Quantum Max Cut on a triangle-free graph with 13 vertices and 24 edges

On 13 qubits, hᵢⱼ = (1 − SWAPᵢⱼ)/2 projects on a singlet. Bound the top eigenvalue λ of Σ hᵢⱼ over the 24 edges 1–2, 1–11, 1–13, 2–3, 2–5, 2–12, 3–4, 3–6, 4–5, 4–7, 4–9, 5–6, 6–7, 6–9, 7–8, 7–10, 8–9, 8–11, 8–13, 9–10, 10–11, 10–13, 11–12, 12–13.

Bounds are rounded outwards (lower ones down, upper ones up). Percentages come from the printed bounds, and the share of λ that the cut achieves is rounded down.

Any state's score bounds λ from below. A maximum cut, {1,2,4,6,8,10,12} | {3,5,7,9,11,13}, misses 1–2, 2–12, and scores 22/2 as a product state. Singlets on the matching 1–13, 2–12, 3–6, 4–5, 7–10, 8–9 leave 1/4 on the other edges, and score 6 + 18/4 = 10.5.

From above, a star of d edges has Σh ≤ (d+1)/2, so the positive parts of 2⟨h⟩ − 1 form a fractional matching. Its dual, yᵢ + yⱼ ≥ 1 with y = 1/2 on every vertex, gives λ ≤ (24 + 6.5)/2 = 15.25.

Squares of Hermitian operators are nonnegative, and expand by h² = h and {hᵢⱼ, hᵢₖ} = (hᵢⱼ + hᵢₖ − hⱼₖ)/2. Images are under the 128 symmetries generated by (3 5), (1 12), (11 13), (8 10), (7 9), (4 6) and (1 3)(4 11)(5 12)(6 13)(7 8)(9 10).
  (5 − 2(h₁,₂ + h₂,₃ + h₂,₅ + h₂,₁₂))² = 25 − 10(h₁,₂ + h₂,₃ + h₂,₅ + h₂,₁₂) − 2(h₁,₃ + h₁,₅ + h₁,₁₂ + h₃,₅ + h₃,₁₂ + h₅,₁₂), weight 19
  (10 − 3(h₄,₇ + h₆,₇) − 5(h₇,₈ + h₇,₁₀))² = 100 − 31.5(h₄,₇ + h₆,₇) − 47.5(h₇,₈ + h₇,₁₀) − 4.5h₄,₆ − 7.5(h₄,₈ + h₄,₁₀ + h₆,₈ + h₆,₁₀) − 12.5h₈,₁₀, weight 2, 4 images
  (10 − 5(h₁,₁₁ + h₁₁,₁₂) − 3(h₈,₁₁ + h₁₀,₁₁))² = 100 − 47.5(h₁,₁₁ + h₁₁,₁₂) − 31.5(h₈,₁₁ + h₁₀,₁₁) − 7.5(h₁,₈ + h₁,₁₀ + h₈,₁₂ + h₁₀,₁₂) − 12.5h₁,₁₂ − 4.5h₈,₁₀, weight 4, 4 images
The weighted sum is ≥ 0, with constant 19×25 + 4×2×100 + 4×4×100 = 2875. Dropping non-edges, each coefficient of −h should reach 190:
  1–2, 2–3, 2–5, 2–12: 19×10 = 190
  8 edges like 1–11: 4×47.5 = 190
  8 edges like 4–7: 2×31.5 + 4×31.5 = 189, short by 1 each
  7–8, 7–10, 8–9, 9–10: 2×2×47.5 = 190
Since h ≤ 1, λ ≤ (2875 + 8)/190 < 15.1737.

Diagonalization certifies 14.2487 ≤ λ ≤ 14.2488. Measured from the lower end, the stars are 7.0% off and these squares 6.5%. At level k of a hierarchy, a semidefinite program finds the best sum of squares of degree-k polynomials in Paulis or swaps:
  Pauli level 1 (15 moments): λ ≤ 22.3953, 57% off
  swap level 1 (180 moments): λ ≤ 14.5666, 2.2% off
  Pauli level 2 (180 moments, 0.2 s): λ ≤ 14.3923, 1.0% off

Uncertified ⟨h⟩ at swap level 1 (in brackets, the top eigenstate), for one edge of each symmetry class: 0.58 (0.57) on 1–2, 0.65 (0.61) on 1–11, 0.56 (0.59) on 4–7, 0.64 (0.59) on 7–8. The relaxation puts 24.257 on the 78 pairs within {1…13}, where a total spin ≥ 1/2 allows (13 − 1)(13 + 3)/8 = 24. That constraint alone gives 14.5087, closing 18% of the gap.

Total spin 13/2 scores 0. For each lower total spin S, the top eigenvalue, and its bound from swap level 1 with ⟨hS²⟩ = S(S+1)⟨h⟩ imposed:
  S = 11/2, irrep [12,1], dimension 13 − 1 = 12: x/2 ≈ 3.759, where x³ − 13x² + 46x − 36 = 0; bound 3.776
  S = 9/2, irrep [11,2], dimension 78 − 13 = 65: 6.932; bound 7.251
  S = 7/2, irrep [10,3], dimension 286 − 78 = 208: 9.494; bound 10.072
  S = 5/2, irrep [9,4], dimension 715 − 286 = 429: 11.640; bound 12.216
  S = 3/2, irrep [8,5], dimension 1287 − 715 = 572: 13.300; bound 13.712
  S = 1/2, irrep [7,6], dimension 1716 − 1287 = 429: 14.249; bound 14.497
Only S = 1/2 has a bound reaching λ.

By the printed squares alone, the cut achieves 11/15.1737 ≥ 72.4% of λ. With an integral matching the star formula would read (24 + 6)/2 = 15, which the squares miss but diagonalization confirms.